The transverse-field Ising model on a polyhedron of 6 triangles and 4 quadrilaterals, at Γ = 3

With Pauli matrices on 9 sites, H = C − Γ Σ Xᵢ and C = Σ J ZᵢZⱼ over 17 bonds:
J = −1 on the path 1–2–…–9, 1–5, 1–8, 2–7, 3–5, 3–6, 4–6, 6–8, 6–9, 7–9
Bound the lowest energy E₀.

Bounds are rounded outwards (lower ones down, upper ones up), and the values g(b) are rounded down before they are summed. Errors come from the printed bounds.

C is least, −17, in 2 configurations, such as all up. So −17 − 9×3 = −44 ≤ E₀ ≤ −27, the energy with every X = 1. Give each site half of its bonds' energy, of size at most ½Σ|J|. Xᵢ anticommutes with that, so E₀ ≥ −4×√(3² + 1.5²) − 4×√(3² + 2²) − √(3² + 3²) ≥ −32.082.

No off-diagonal element is positive, so E₀ ≥ min Hψ/ψ over configurations, for any ψ > 0 (Barta). Take ψ = r^(C/2) with r = 0.8344. If flipping site i raises C by 2bᵢ, then Hψ/ψ = Σ g(bᵢ) with g(b) = −b/2 − 3×0.8344ᵇ, which is at least −4.013 at b = 6, −3.455 at 4, −3.243 at 3, −3.089 at 2, −3.004 at 1, −3 at 0, −3.096 at −1, −3.309 at −2, −3.665 at −3, −4.19 at −4, −5.89 at −6. The worst configuration at each value of C:
C | configurations | down spins of the worst | Hψ/ψ
−17 | 2 | {} | g(6) + 4g(4) + 4g(3) ≥ −30.805
−11 | 8 | {1} | g(6) + 2g(4) + 2g(3) + 2g(2) + g(1) + g(−3) ≥ −30.256
−9 | 10 | {3} | 3g(4) + 2g(3) + g(2) + 2g(1) + g(−4) ≥ −30.138
−7 | 24 | {3,4} | 2g(4) + 2g(3) + g(2) + g(1) + g(0) + g(−1) + g(−2) ≥ −28.894
−5 | 44 | {6} | 2g(3) + 4g(2) + 2g(1) + g(−6) ≥ −30.74
−3 | 52 | {1,3} | 2g(4) + g(3) + g(2) + g(1) + g(0) + g(−1) + g(−3) + g(−4) ≥ −30.197
−1 | 82 | {3,7} | g(3) + 3g(2) + 2g(1) + g(−1) + 2g(−4) ≥ −29.994
1 | 116 | {1,6} | 2g(2) + 3g(1) + 2g(0) + g(−3) + g(−6) ≥ −30.745
3 | 100 | {1,2,6} | 2g(1) + 4g(0) + 2g(−1) + g(−6) ≥ −30.09
5 | 52 | {1,3,7} | g(2) + 2g(1) + 2g(0) + 2g(−3) + 2g(−4) ≥ −30.807
7 | 18 | {1,3,4,7} | g(1) + 2g(0) + g(−1) + 2g(−2) + 2g(−3) + g(−4) ≥ −30.238
9 | 4 | {1,3,6,7} | 2g(−1) + 5g(−2) + 2g(−3) ≥ −30.067
So Barta's bound is E₀ ≥ −30.807.

The eigenvector certifies −29.08063 ≤ E₀ ≤ −29.08062. It has mean X ≈ 0.88, and weight ≈ 0.11 on the 2 minima of C. Optimized Barta and Rayleigh bounds, with sizes counted after symmetry, and errors from that upper end relative to the 2.08062 that it gains below −27:
  log ψ ∝ C (1 parameter): −30.801 (83%) and −28.978 (4.9%)
  a weight per bond (6 parameters): −30.491 (68%) and −28.981 (4.8%)
  + ZᵢZⱼ at distance 2 (13 parameters): −29.459 (18%) and −29.0743 (0.30%)
  + any function of each bᵢ (21 parameters): −29.188 (5.2%) and −29.07987 (0.036%)
Minimizing ⟨H⟩ subject only to ⟨O†O⟩ ≥ 0 needs no enumeration. It gives −29.314 (11%; 43 moments) with O spanned by 1 and single Paulis, −29.314 (11%; 100 moments) with bond ZZ too and −29.0903 (0.47%; 640 moments, 0.3 s) with all bond strings.

The two simple lower bounds at other fields, each retuned:
Γ | anticommutation ≥ | r | Barta ≥ | E₀ ≤
0.25 | −17.16 | 0.53 | −17.24 | −17.07
1 | −19.32 | 0.678 | −19.19 | −18.25
10 | −91.68 | 0.9492 | −91.02 | −90.46